Certified bond orders and spin correlations of a C₁₂H₁₀ hydrocarbon with one square and one hexagon in the Pariser–Parr–Pople model

The molecule is C₁₂H₁₀, with the SMILES C=C1C=CC=C(C2=CC=C2)C1=C. Its 12 carbons, numbered in that order, have one π orbital each, and the 13 bonds are 1–2–…–10, 11–12, 2–11, 6–11 and 7–10. The Hamiltonian is H = −Σ tᵢⱼhᵢⱼ + U Σ nᵢ↑nᵢ↓ + Σ Vᵢⱼ(nᵢ − 1)(nⱼ − 1), where hᵢⱼ = Σσ (c†ᵢσ cⱼσ + h.c.) hops along a bond. The hopping tᵢⱼ is 2.6 eV on 1–2, 3–4, 5–6 and 11–12, 2.2 eV on 2–3, 2–11, 4–5, 6–7 and 6–11, and 2.4 eV on the other bonds, with U = 11.26 eV. The geometry is idealized as flat, with bonds of 1.4 Å, regular rings and radial bonds from the rings; 5–6–7–10 is trans. The last sum has each pair of atoms once. At r Å apart, Vᵢⱼ is Ohno's form U/√(1 + (Ur/14.4)²) rounded to 0.01 eV, which at the shortest distances gives 7.59 eV at 1.40 Å, 6.11 eV at 1.98 Å and 5.25 eV at 2.425 Å.

Consider the lowest state of this finite lattice model with 12 π electrons and total spin S = Sᶻ = 0, or the equal mixture if there are several. We bound its expectation values of 12 local operators X, such as h₁₁,₁₂, n₁₀↑n₁₀↓ and S₁₁·S₁₂. A bond's order is ⟨hᵢⱼ⟩/2.

Bounds are rounded outwards (lower ones down, upper ones up, after a tiny safety margin that can shift even round values). Ratios and percentages come from the printed numbers.

The Hückel levels are ±5.597, ±4.742, ±3.153, ±3.030, ±1.160 and 0 (twice) eV, so 12 free electrons leave an open shell, with two in the two orbitals at 0 eV. A Lanczos vector of spin 0 over 853,776 determinants shows that the lowest singlet has ⟨H⟩ ≤ −25.6921 eV, against −24.1840 eV for the best determinant found, a correlation energy of 1.5081 eV. So that singlet's ⟨X⟩ lies between the least and greatest values over all moments that obey its ceiling on ⟨H⟩, make ⟨A†B⟩ a positive semidefinite matrix, and have ⟨A†Z⟩ = 0 for Z = Σnᵢ − 12 and the total Sᶻ and S⁺. They are also invariant under spin rotations and particle–hole conjugation. A and B run over 1, cᵢσ, nᵢ, nᵢ↑nᵢ↓, cᵢ↑cᵢ↓ and the spins Sᵢ and the families below, together with adjoints, spin-rotated images and i ↔ j.

level | added | moments | ⟨H⟩ ≥ | room under the ceiling | room/correlation energy | seconds for all X
1 | nᵢ↓cᵢ↑ on the 12 atoms | 408 | −30.7688 | 5.0767 | 337% | 4.4
2 | c†ᵢσ cⱼσ′ and cᵢσ cⱼσ′ on the 13 bonds | 946 | −27.9832 | 2.2911 | 152% | 22
3 | Sᶻᵢcⱼ↑ + S⁻ᵢcⱼ↓ on the 13 bonds; nᵢcⱼ↑ on the 13 bonds | 1946 | −26.5645 | 0.8724 | 58% | 130
4 | stationarity conditions, ⟨[H, A†B]⟩ = 0, true of any eigenstate, for A and B of the form cᵢ↑ or nᵢ↓cᵢ↑ | 2078 | −26.5645 | 0.8724 | 58% | 180

Each end of each interval on ⟨X⟩ has its own verified certificate.

X | level 1 | level 2 | level 3 | level 4 | trial state
h₁₂ | [−0.88, 2.01] | [0.06, 2.00] | [0.669, 1.943] | [0.669, 1.943] | 1.617
h₂₃ | [−1.08, 2.00] | [−0.41, 1.82] | [0.079, 1.526] | [0.079, 1.526] | 0.710
h₂,₁₁ | [−1.05, 1.95] | [−0.45, 1.68] | [0.013, 1.347] | [0.013, 1.347] | 0.649
h₃₄ | [−0.82, 2.01] | [0.18, 2.00] | [0.677, 1.927] | [0.677, 1.927] | 1.605
h₄₅ | [−1.10, 2.01] | [−0.33, 1.91] | [0.180, 1.682] | [0.180, 1.682] | 0.846
h₁₁,₁₂ | [−0.81, 2.01] | [0.15, 2.00] | [0.828, 1.952] | [0.828, 1.952] | 1.642
h₁₁,₁₂ − h₂,₁₁ | [−2.19, 2.70] | [−1.15, 2.25] | [−0.318, 1.819] | [−0.318, 1.819] | 0.993
n₆↑n₆↓ | [0.00, 0.50] | [0.02, 0.44] | [0.081, 0.361] | [0.081, 0.361] | 0.198
n₁₀↑n₁₀↓ | [−0.01, 0.51] | [0.00, 0.47] | [0.026, 0.343] | [0.026, 0.343] | 0.121
S₆·S₁₁ | [−0.71, 0.71] | [−0.54, 0.26] | [−0.339, 0.107] | [−0.339, 0.107] | −0.063
S₈·S₁₀ | [−0.74, 0.74] | [−0.57, 0.61] | [−0.442, 0.528] | [−0.442, 0.528] | 0.137
S₁₁·S₁₂ | [−0.75, 0.75] | [−0.69, 0.19] | [−0.587, −0.090] | [−0.587, −0.090] | −0.385

No level proves that bond 11–12 has a higher order than 2–11 or that the spins on atoms 8 and 10 are ferromagnetically correlated, as in the trial state. Subtracting level 4's intervals of h₁₁,₁₂ and h₂,₁₁ would give [−0.519, 1.939], 1.15 times as wide as bounding the difference itself. Stationarity narrows no interval at these digits.

A worse trial state raises the ceiling. At level 3 the interval for h₂,₁₁ then grows like this:

ceiling raised by | room | interval | width/√room
0 | 0.8724 | [0.013, 1.347] | 1.4
0.9 | 1.7724 | [−0.327, 1.579] | 1.4
3 | 3.8724 | [−0.839, 1.864] | 1.4
10 | 10.8724 | [−1.754, 2.001] | 1.1

From the first row to the third, the width goes as the room to the power 0.47, near the ½ expected if the least energy at fixed ⟨X⟩ is quadratic in ⟨X⟩.